Exactly solvable pieces for the SU(4) Heisenberg model on the triangle-decorated kagome lattice, J = (1, 1)

SU(4) spins, each with four colours, sit on the infinite kagome lattice with an extra site joined to both ends of every bond. Its 2D cell has nine sites (A1 to A3, B1 to B6), and A2(0,1) is A2 shifted by (0,1) cells. Each cell's 18 bonds form two symmetry classes:
class 1, J₁ = 1: A1–A2, A1–A2(0,1), A1–A3, A1–A3(−1,1), A2–A3, A2–A3(−1,0) (original bonds, making a connected net)
class 2, J₂ = 1: A1–B1, A1–B3, A1–B4(−1,1), A1–B5, A2–B1(0,−1), A2–B2, A2–B3, A2–B6(−1,0), A3–B2, A3–B4, A3–B5, A3–B6 (making a connected net)
H = Σ J Pᵢⱼ counts each bond once, and Pᵢⱼ swaps two sites' colours. Bound the ground-state energy per site, e.

Decimal bounds are rounded outwards (lower ones down, upper ones up). Gaps and percentages come from the printed numbers.

Let pₖ be the mean of ⟨P⟩ over class k. The classes have 2/3 and 4/3 bonds per site, so e = (2/3)p₁ + (4/3)p₂. An operator inequality on a small piece, averaged over its symmetry copies, constrains p₁ and p₂ in any state. Minimizing e under such constraints gives a lower bound. A piece's sites are numbered as listed. The sum C of all swaps within a set equals Σ (column − row) over the boxes of its Young diagram, which has at most four rows, and subsets' diagrams combine by the Littlewood–Richardson rule. Diagrams are given by row lengths, in the order of the C terms.

Single bonds allow −1 ≤ p₁, p₂ ≤ 1, so e ≥ −2, with the optimum p = (−1, −1).

Stars.
(a) On the four-arm star {A1, B1, B3, B5, B4(−1,1)}, P₁₂+P₁₃+P₁₄+P₁₅ = C(1…5) − C(2…5) has minimum −3, at [2,1³] [2,1,1] (C = −5, −2), and next −2, for example at [2,2,1] [2,2] (C = −2, 0). Its four bonds of class 2 give 4p₂ ≥ −3, which the last optimum's −4 violates.
(b) On the eight-arm star {A1, A2, A3, B1, B3, B5, A2(0,1), A3(−1,1), B4(−1,1)}, P₁₂+P₁₃+P₁₄+P₁₅+P₁₆+P₁₇+P₁₈+P₁₉ = C(1…9) − C(2…9) has minimum −3, at [3,3,2,1] [3,3,2] (C = −3, 0), [4,2,2,1] [4,2,2] (C = −1, 2), [4,3,1,1] [4,3,1] (C = 1, 4) and others, and next −2. Its bonds 1–2, 1–3, 1–7, 1–8 (class 1) and 1–4, 1–5, 1–6, 1–9 (class 2) give 4p₁ + 4p₂ ≥ −3, which the last optimum's −8 violates.
By (a) and (b), e = (1/6)(4p₂) + (1/6)(4p₁ + 4p₂) ≥ −1/2 − 1/2 = −1, now at p = (0, −3/4).

Simplices gain nothing, as p = (0, −3/4) still satisfies both inequalities kept for these pieces: p₁ + 2p₂ ≥ −3, from equal weights on the triangle {A1, A2, B3}; and 3p₁ ≥ −3, from equal weights on the triangle {A1, A2, A3}.

Complete multipartite pieces gain nothing, as p = (0, −3/4) still satisfies the one inequality kept for these pieces: 2p₁ + 2p₂ ≥ −4, from equal weights on the square {A1, A2, A3, B3} (opposite corners first).

Pieces with weighted inner bonds gain nothing, as p = (0, −3/4) still satisfies all 24 inequalities kept for these pieces, which aren't listed here.

Trial states give upper bounds.
A group of n sites, antisymmetrized in n colours, has P = −1 inside. Between groups of n and m sites with s colours in common, ⟨P⟩ = s/(nm).
Colour {A1, A3, B1, B5} with 1,2,3,4, {A2, B2, B3, B1(0,−1)} with 1,2,3,4, {B4} with 1, {B6} with 1, {A1(0,1), A2(0,1), A3(0,1), B5(0,1)} with 1,2,3,4, {B2(0,1)} with 1, {B3(0,1)} with 1, {B4(0,1)} with 1 and {B6(0,1)} with 1, and repeat by (1,0) and (1,−2). Then p₁ = (4 × (−1) + 8 × 1/4)/12 = −1/6 and p₂ = (8 × (−1) + 16 × 1/4)/24 = −1/6, so e ≤ −1/3 < −0.3333.
Random colours have e = 1/2, and the trial state gains 5/6 on that.

Each row keeps the pieces above it, except in the last column. Gaps run from the exact fractions above to the −1/3 of the trial state, relative to that gain.
pieces added | inequalities kept for these pieces (the strongest for each left side) | e ≥ | gap | e ≥ from these and single bonds
single bonds | 4 | −2.0000 | 200% | −2.0000
stars | 7 | −1.0000 | 80% | −1.0000
simplices | 2 | −1.0000 | 80% | −2.0000
complete multipartite pieces | 1 | −1.0000 | 80% | −2.0000
pieces with weighted inner bonds | 24 | −1.0000 | 80% | −2.0000
Of the inequalities kept in all rows together, 29 aren't printed above, as no bound in the table needs them.

So −1.0000 ≤ e ≤ −0.3333. The trial state leaves slack 7/3 in (a) and 5/3 in (b). Multiplied by 1/6 and 1/6, that is 58% and 42% of the gap of 2/3. With e ≤ −1/3, single bonds and the lettered inequalities force −0.750 ≤ p₂ ≤ 0.250.

With unweighted pieces alone, the bound depends on the number of colours as follows:
colours | inequalities that decide | e ≥
2 | p₁ + 2p₂ ≥ 0 (triangle) | 0
3 | 4p₂ ≥ −2 (four-arm star); 4p₁ + 4p₂ ≥ −2 (eight-arm star) | −2/3
4 | 4p₂ ≥ −3 (four-arm star); 4p₁ + 4p₂ ≥ −3 (eight-arm star) | −1
5 | p₂ ≥ −1 (bond); 4p₁ + 4p₂ ≥ −4 (eight-arm star) | −4/3
6 | p₂ ≥ −1 (bond); 4p₁ + 4p₂ ≥ −5 (eight-arm star) | −3/2
8 | p₂ ≥ −1 (bond); 4p₁ + 4p₂ ≥ −7 (eight-arm star) | −11/6